Temple's bound as a function of the coupling for a linear rotor in an axial field

(a) A linear rotor has H = L² + V with V = gP and P = cos θ + 4 cos²θ, in units of its rotational constant. E₀ is its lowest energy. Enclose E₀ by explicit functions of a small g ≥ 0.
(b) As in (a), with P = cos θ + 2 cos²θ.
(c) As in (a), with P = cos θ + cos²θ.

Bounds are rounded outwards (lower ones down, upper ones up). Percentage gaps come from the rounded numbers as printed.

(a) The ground state has no node, so work among functions of θ alone. Here ∇²ψ = ψ″ + ψ′ cot θ, with weight sin θ. Put c = cos θ ∈ [−1, 1].

At g = 0, φ = 1 has energy 0 and the next level is 2. As
  P + 1/16 = 4c² + c + 1/16 = 4(c + 1/8)² ≥ 0
the next level stays at or above 2 − g/16. Averaging over the normalized measure, ⟨cⁿ⁺²⟩/⟨cⁿ⟩ = (n + 1)/(n + 3) and odd moments vanish, so ⟨c²⟩ = 1/3, ⟨c⁴⟩ = 1/5, ⟨c⁶⟩ = 1/7 and ⟨c⁸⟩ = 1/9. Then
  ⟨P⟩ = ⟨4c² + c⟩ = 4/3
  ⟨P²⟩ = ⟨16c⁴ + 8c³ + c²⟩ = 16/5 + 1/3 = 53/15
so for g < 96/67, Temple's inequality puts E₀ between η = 4g/3 and η − (79/45)g²/(2 − 67g/48).

The state ψ = (1 + gh)φ with h = −2c²/3 − c/2 + 2/9 has ⟨h⟩ = 0 and cancels the first order, leaving (H − η)ψ = g²Rφ with R = (P − 4/3)h = −8c⁴/3 − 8c³/3 + 23c²/18 + 8c/9 − 8/27. Here
  ⟨h²⟩ = ⟨4c⁴/9 + 2c³/3 − 5c²/108 − 2c/9 + 4/81⟩ = 4/45 − 5/324 + 4/81 = 199/1620
  ⟨R⟩ = ⟨−8c⁴/3 − 8c³/3 + 23c²/18 + 8c/9 − 8/27⟩ = −8/15 + 23/54 − 8/27 = −109/270
  ⟨hR⟩ = ⟨16c⁶/9 + 28c⁵/9 − c⁴/9 − 197c³/108 + c²/27 + 28c/81 − 16/243⟩ = 16/63 − 1/45 + 1/81 − 16/243 = 1516/8505
  ⟨R²⟩ = ⟨64c⁸/9 + 128c⁷/9 + 8c⁶/27 − 104c⁵/9 − 55c⁴/36 + 104c³/27 + 8c²/243 − 128c/243 + 64/729⟩ = 64/81 + 8/189 − 11/36 + 8/729 + 64/729 = 473/756
So the squared norm is N = 1 + 199g²/1620, and the form of H − η is q = 1516g³/8505 − 109g²/270. With Δ = 2 − 67g/48, Temple's inequality reads (Δq − g⁴⟨R²⟩)/(ΔN − q) ≤ E₀ − η ≤ q/N while ΔN > q, that is
  (−109g²/135 + 250387g³/272160 − 22312g⁴/25515)/(2 − 67g/48 + 263g²/405 − 38071g³/108864) ≤ E₀ − η ≤ (1516g³/8505 − 109g²/270)/(1 + 199g²/1620)
Both sides start with the second-order term −109g²/270.

At three couplings, the last bounds on E₀ and their gap as a share of the second-order term are
g | lower | upper | numerical (uncertified) | size of that term | gap
1/7 | 0.182665 | 0.182777 | 0.182730 | 0.00824 | 1.4%
1/3 | 0.4027 | 0.4068 | 0.4054 | 0.0449 | 9.1%
2/3 | 0.682 | 0.769 | 0.751 | 0.179 | 49%

(b) At g = 0, φ = 1 has energy 0 and the next level is 2. As
  P + 1/8 = 2c² + c + 1/8 = 2(c + 1/4)² ≥ 0
the next level stays at or above 2 − g/8. Averaging over the normalized measure, ⟨cⁿ⁺²⟩/⟨cⁿ⟩ = (n + 1)/(n + 3) and odd moments vanish, so ⟨c²⟩ = 1/3, ⟨c⁴⟩ = 1/5, ⟨c⁶⟩ = 1/7 and ⟨c⁸⟩ = 1/9. Then
  ⟨P⟩ = ⟨2c² + c⟩ = 2/3
  ⟨P²⟩ = ⟨4c⁴ + 4c³ + c²⟩ = 4/5 + 1/3 = 17/15
so for g < 48/19, Temple's inequality puts E₀ between η = 2g/3 and η − (31/45)g²/(2 − 19g/24).

The state ψ = (1 + gh)φ with h = −c²/3 − c/2 + 1/9 has ⟨h⟩ = 0 and cancels the first order, leaving (H − η)ψ = g²Rφ with R = (P − 2/3)h = −2c⁴/3 − 4c³/3 − c²/18 + 4c/9 − 2/27. Here
  ⟨h²⟩ = ⟨c⁴/9 + c³/3 + 19c²/108 − c/9 + 1/81⟩ = 1/45 + 19/324 + 1/81 = 151/1620
  ⟨R⟩ = ⟨−2c⁴/3 − 4c³/3 − c²/18 + 4c/9 − 2/27⟩ = −2/15 − 1/54 − 2/27 = −61/270
  ⟨hR⟩ = ⟨2c⁶/9 + 7c⁵/9 + 11c⁴/18 − 29c³/108 − 11c²/54 + 7c/81 − 2/243⟩ = 2/63 + 11/90 − 11/162 − 2/243 = 662/8505
  ⟨R²⟩ = ⟨4c⁸/9 + 16c⁷/9 + 50c⁶/27 − 4c⁵/9 − 13c⁴/12 + 4c³/27 + 50c²/243 − 16c/243 + 4/729⟩ = 4/81 + 50/189 − 13/60 + 50/729 + 4/729 = 1943/11340
So the squared norm is N = 1 + 151g²/1620, and the form of H − η is q = 662g³/8505 − 61g²/270. With Δ = 2 − 19g/24, Temple's inequality reads (Δq − g⁴⟨R²⟩)/(ΔN − q) ≤ E₀ − η ≤ q/N while ΔN > q, that is
  (−61g²/135 + 45523g³/136080 − 5944g⁴/25515)/(2 − 19g/24 + 167g²/405 − 41267g³/272160) ≤ E₀ − η ≤ (662g³/8505 − 61g²/270)/(1 + 151g²/1620)
Both sides start with the second-order term −61g²/270.

At three couplings, the last bounds on E₀ and their gap as a share of the second-order term are
g | lower | upper | numerical (uncertified) | size of that term | gap
1/4 | 0.153561 | 0.153838 | 0.153718 | 0.0141 | 2.0%
2/3 | 0.3527 | 0.3702 | 0.3645 | 0.100 | 18%
3/2 | 0.13 | 0.80 | 0.68 | 0.508 | 132%

(c) At g = 0, φ = 1 has energy 0 and the next level is 2. As
  P + 1/4 = c² + c + 1/4 = (c + 1/2)² ≥ 0
the next level stays at or above 2 − g/4. Averaging over the normalized measure, ⟨cⁿ⁺²⟩/⟨cⁿ⟩ = (n + 1)/(n + 3) and odd moments vanish, so ⟨c²⟩ = 1/3, ⟨c⁴⟩ = 1/5, ⟨c⁶⟩ = 1/7 and ⟨c⁸⟩ = 1/9. Then
  ⟨P⟩ = ⟨c² + c⟩ = 1/3
  ⟨P²⟩ = ⟨c⁴ + 2c³ + c²⟩ = 1/5 + 1/3 = 8/15
so for g < 24/7, Temple's inequality puts E₀ between η = g/3 and η − (19/45)g²/(2 − 7g/12).

The state ψ = (1 + gh)φ with h = −c²/6 − c/2 + 1/18 has ⟨h⟩ = 0 and cancels the first order, leaving (H − η)ψ = g²Rφ with R = (P − 1/3)h = −c⁴/6 − 2c³/3 − 7c²/18 + 2c/9 − 1/54. Here
  ⟨h²⟩ = ⟨c⁴/36 + c³/6 + 25c²/108 − c/18 + 1/324⟩ = 1/180 + 25/324 + 1/324 = 139/1620
  ⟨R⟩ = ⟨−c⁴/6 − 2c³/3 − 7c²/18 + 2c/9 − 1/54⟩ = −1/30 − 7/54 − 1/54 = −49/270
  ⟨hR⟩ = ⟨c⁶/36 + 7c⁵/36 + 7c⁴/18 + 13c³/108 − 7c²/54 + 7c/324 − 1/972⟩ = 1/252 + 7/90 − 7/162 − 1/972 = 319/8505
  ⟨R²⟩ = ⟨c⁸/36 + 2c⁷/9 + 31c⁶/54 + 4c⁵/9 − 5c⁴/36 − 4c³/27 + 31c²/486 − 2c/243 + 1/2916⟩ = 1/324 + 31/378 − 1/36 + 31/1458 + 1/2916 = 179/2268
So the squared norm is N = 1 + 139g²/1620, and the form of H − η is q = 319g³/8505 − 49g²/270. With Δ = 2 − 7g/12, Temple's inequality reads (Δq − g⁴⟨R²⟩)/(ΔN − q) ≤ E₀ − η ≤ q/N while ΔN > q, that is
  (−49g²/135 + 12307g³/68040 − 2572g⁴/25515)/(2 − 7g/12 + 143g²/405 − 2383g³/27216) ≤ E₀ − η ≤ (319g³/8505 − 49g²/270)/(1 + 139g²/1620)
Both sides start with the second-order term −49g²/270.

At three couplings, the last bounds on E₀ and their gap as a share of the second-order term are
g | lower | upper | numerical (uncertified) | size of that term | gap
1/3 | 0.09217 | 0.09252 | 0.09238 | 0.0202 | 1.7%
1 | 0.165 | 0.201 | 0.190 | 0.181 | 20%
2 | −0.39 | 0.35 | 0.21 | 0.726 | 102%